4-state clock chain, with J₁, J₂ and J₃

An infinite chain has angles φ that are multiples of 90°. The energy is the sum over i of w = J₁·cos(φᵢ − φᵢ₋₁) + J₂·cos(φᵢ − φᵢ₋₂) + J₃·cos(φᵢ − φᵢ₋₃). Bound the least energy per site, E₀, over all sequences, for (J₁, J₂, J₃) = (−1, 2, 2), (−2, 1, −2) and (−3, 3, −5).

Only the turns φᵢ − φᵢ₋₁ matter. Write each as a digit, in units of 90°. A sequence is a walk v → v′ on 16 states, the last two symbols, and w(x) is the cost of appending x. For any function u, u(v′) − u(v) telescopes, so E₀ ≥ min [w + u(v′) − u(v)] over all steps. Any cycle's mean cost is an upper bound, and the best u reaches the minimum mean cycle.

For (−1, 2, 2), no step is cheaper than appending 0 to 02, so E₀ ≥ −1 − 2 − 2 = −5. Let fₖ(v) = min [w + fₖ₋₁(v′)], with f₀ = 0, be the least cost of k steps from v.

v | w(0) | w(1) | w(2) | w(3) | f₁ | f₂ | f₃ | f₄
00 | 3 | 0 | −3 | 0 | −3 | −8 | −9 | −12
01 | −1 | −4 | 1 | 4 | −4 | −7 | −9 | −13
02 | −5 | 0 | 5 | 0 | −5 | −6 | −9 | −14
03 | −1 | 4 | 1 | −4 | −4 | −7 | −9 | −13
10 | 1 | −2 | −1 | 2 | −2 | −6 | −9 | −11
11 | −3 | −2 | 3 | 2 | −3 | −5 | −9 | −12
12 | −3 | 2 | 3 | −2 | −3 | −4 | −7 | −12
13 | 1 | 2 | −1 | −2 | −2 | −5 | −7 | −11
20 | −1 | 0 | 1 | 0 | −1 | −4 | −9 | −10
21 | −1 | 0 | 1 | 0 | −1 | −3 | −7 | −10
22 | −1 | 0 | 1 | 0 | −1 | −2 | −5 | −10
23 | −1 | 0 | 1 | 0 | −1 | −3 | −7 | −10
30 | 1 | 2 | −1 | −2 | −2 | −6 | −9 | −11
31 | 1 | −2 | −1 | 2 | −2 | −5 | −7 | −11
32 | −3 | −2 | 3 | 2 | −3 | −4 | −7 | −12
33 | −3 | 2 | 3 | −2 | −3 | −5 | −9 | −12

Cutting the walk into free pieces of k steps gives E₀ ≥ min fₖ/k = −5, −4, −3, −7/2. Karp's algorithm finds the cycle (002), which gives E₀ ≤ −3, leaving gaps of 33%, 17%, 0, 8.3%. Gaps are relative to the full range of the energy per site, from the minimum to the maximum mean cycle, 6. Take u = min [fₖ + 3k] over k = 0 to 4. Then no excess Δ = w + u(v′) − u(v) + 3 is negative:

v | u | Δ(0) | Δ(1) | Δ(2) | Δ(3)
00 | −2 | 6 | 4 | 0 | 4
01 | −1 | 3 | 0 | 5 | 8
02 | −2 | 0 | 5 | 10 | 5
03 | −1 | 3 | 8 | 5 | 0
10 | 0 | 2 | 0 | 0 | 4
11 | 0 | 0 | 1 | 6 | 5
12 | 0 | 0 | 5 | 6 | 1
13 | 0 | 4 | 5 | 2 | 1
20 | 0 | 0 | 2 | 2 | 2
21 | 0 | 2 | 3 | 4 | 3
22 | 0 | 2 | 3 | 4 | 3
23 | 0 | 2 | 3 | 4 | 3
30 | 0 | 2 | 4 | 0 | 0
31 | 0 | 4 | 1 | 2 | 5
32 | 0 | 0 | 1 | 6 | 5
33 | 0 | 0 | 5 | 6 | 1

Δ vanishes along 02 → 20 → 00 → 02, which repeats (002), so E₀ = (J₁ − J₂ − 3J₃)/3 = −3. The only other such cycles, (011) and (033), share no state with it or each other, so there is no residual entropy. Now vary J₃ alone. As E₀ is concave, certificates at the crossings and limits (not shown) prove the whole table.

a ground state | E₀ | range
(022) | (3J₃ − 1)/3 | J₃ ≤ −5/3
(1) | −2 | −5/3 ≤ J₃ ≤ 1
(002) | −1 − J₃ | J₃ ≥ 1

For (−2, 1, −2), no step is cheaper than appending 0 to 22, so E₀ ≥ −2 − 1 − 2 = −5.

v | w(0) | w(1) | w(2) | w(3) | f₁ | f₂ | f₃ | f₄
00 | −3 | 0 | 3 | 0 | −3 | −6 | −9 | −12
01 | −2 | 1 | 2 | −1 | −2 | −5 | −7 | −9
02 | −1 | 0 | 1 | 0 | −1 | −4 | −5 | −6
03 | −2 | −1 | 2 | 1 | −2 | −5 | −7 | −9
10 | −1 | 2 | 1 | −2 | −2 | −4 | −7 | −10
11 | 0 | −1 | 0 | 1 | −1 | −3 | −5 | −7
12 | −3 | −2 | 3 | 2 | −3 | −5 | −6 | −8
13 | −4 | 1 | 4 | −1 | −4 | −6 | −8 | −11
20 | 1 | 0 | −1 | 0 | −1 | −2 | −5 | −8
21 | −2 | −3 | 2 | 3 | −3 | −4 | −6 | −9
22 | −5 | 0 | 5 | 0 | −5 | −6 | −7 | −10
23 | −2 | 3 | 2 | −3 | −3 | −4 | −6 | −9
30 | −1 | −2 | 1 | 2 | −2 | −4 | −7 | −10
31 | −4 | −1 | 4 | 1 | −4 | −6 | −8 | −11
32 | −3 | 2 | 3 | −2 | −3 | −5 | −6 | −8
33 | 0 | 1 | 0 | −1 | −1 | −3 | −5 | −7

So E₀ ≥ min fₖ/k = −5, −3, −3, −3. Karp's algorithm finds the cycle (0), which gives E₀ ≤ −3, leaving gaps of 25%, 0, 0, 0. Gaps are relative to the full range, 8. Take u = min [fₖ + 3k] over k = 0 to 4. Then no excess Δ = w + u(v′) − u(v) + 3 is negative:

v | u | Δ(0) | Δ(1) | Δ(2) | Δ(3)
00 | 0 | 0 | 3 | 6 | 3
01 | 0 | 1 | 4 | 5 | 1
02 | 0 | 2 | 3 | 2 | 3
03 | 0 | 1 | 1 | 5 | 4
10 | 0 | 2 | 5 | 4 | 1
11 | 0 | 3 | 2 | 3 | 3
12 | 0 | 0 | 1 | 4 | 5
13 | −1 | 0 | 4 | 8 | 3
20 | 0 | 4 | 3 | 2 | 3
21 | 0 | 1 | 0 | 5 | 5
22 | −2 | 0 | 5 | 8 | 5
23 | 0 | 1 | 5 | 5 | 0
30 | 0 | 2 | 1 | 4 | 5
31 | −1 | 0 | 3 | 8 | 4
32 | 0 | 0 | 5 | 4 | 1
33 | 0 | 3 | 3 | 3 | 2

Δ vanishes along 00 → 00, which repeats (0), so E₀ = J₁ + J₂ + J₃ = −3. No other cycle ties. A cheapest fault, …(0) 100 (0)…, pays 3 on 00 → 01, 1 on 01 → 10 and 2 on 10 → 00, or 6 in all. Now vary J₂ alone.

a ground state | E₀ | range
(0) | J₂ − 4 | J₂ ≤ 2
(1) | −J₂ | J₂ ≥ 2

For (−3, 3, −5), no step is cheaper than appending 0 to 22, so E₀ ≥ −3 − 3 − 5 = −11.

v | w(0) | w(1) | w(2) | w(3) | f₁ | f₂ | f₃ | f₄
00 | −5 | 0 | 5 | 0 | −5 | −10 | −15 | −20
01 | −3 | 2 | 3 | −2 | −3 | −10 | −15 | −18
02 | −1 | 0 | 1 | 0 | −1 | −10 | −15 | −16
03 | −3 | −2 | 3 | 2 | −3 | −10 | −15 | −18
10 | 0 | 5 | 0 | −5 | −5 | −8 | −15 | −20
11 | 2 | −3 | −2 | 3 | −3 | −8 | −15 | −18
12 | −6 | −5 | 6 | 5 | −6 | −13 | −16 | −21
13 | −8 | 3 | 8 | −3 | −8 | −13 | −16 | −23
20 | 5 | 0 | −5 | 0 | −5 | −6 | −15 | −20
21 | −3 | −8 | 3 | 8 | −8 | −11 | −16 | −23
22 | −11 | 0 | 11 | 0 | −11 | −16 | −17 | −26
23 | −3 | 8 | 3 | −8 | −8 | −11 | −16 | −23
30 | 0 | −5 | 0 | 5 | −5 | −8 | −15 | −20
31 | −8 | −3 | 8 | 3 | −8 | −13 | −16 | −23
32 | −6 | 5 | 6 | −5 | −6 | −13 | −16 | −21
33 | 2 | 3 | −2 | −3 | −3 | −8 | −15 | −18

So E₀ ≥ min fₖ/k = −11, −8, −17/3, −13/2. Karp's algorithm finds the cycle (0), which gives E₀ ≤ −5, leaving gaps of 38%, 19%, 4.2%, 9.4%. Gaps are relative to the full range, 16. Take u = min [fₖ + 5k] over k = 0 to 4. Then no excess Δ = w + u(v′) − u(v) + 5 is negative:

v | u | Δ(0) | Δ(1) | Δ(2) | Δ(3)
00 | 0 | 0 | 5 | 10 | 5
01 | 0 | 2 | 7 | 5 | 0
02 | 0 | 4 | 2 | 0 | 2
03 | 0 | 2 | 0 | 5 | 7
10 | 0 | 5 | 10 | 5 | 0
11 | 0 | 7 | 2 | 0 | 5
12 | −3 | 2 | 0 | 8 | 10
13 | −3 | 0 | 8 | 13 | 5
20 | 0 | 10 | 5 | 0 | 5
21 | −3 | 5 | 0 | 8 | 13
22 | −6 | 0 | 8 | 16 | 8
23 | −3 | 5 | 13 | 8 | 0
30 | 0 | 5 | 0 | 5 | 10
31 | −3 | 0 | 5 | 13 | 8
32 | −3 | 2 | 10 | 8 | 0
33 | 0 | 7 | 5 | 0 | 2

Δ vanishes along 00 → 00, which repeats (0), so E₀ = J₁ + J₂ + J₃ = −5. The only other such cycles, (013), (022), (031), (112) and (233), share no state with it or each other, so there is no residual entropy. Now vary J₂ alone.

a ground state | E₀ | range
(0) | J₂ − 8 | J₂ ≤ 3
(022) | (−12 − J₂)/3 | 3 ≤ J₂ ≤ 6
(1) | −J₂ | J₂ ≥ 6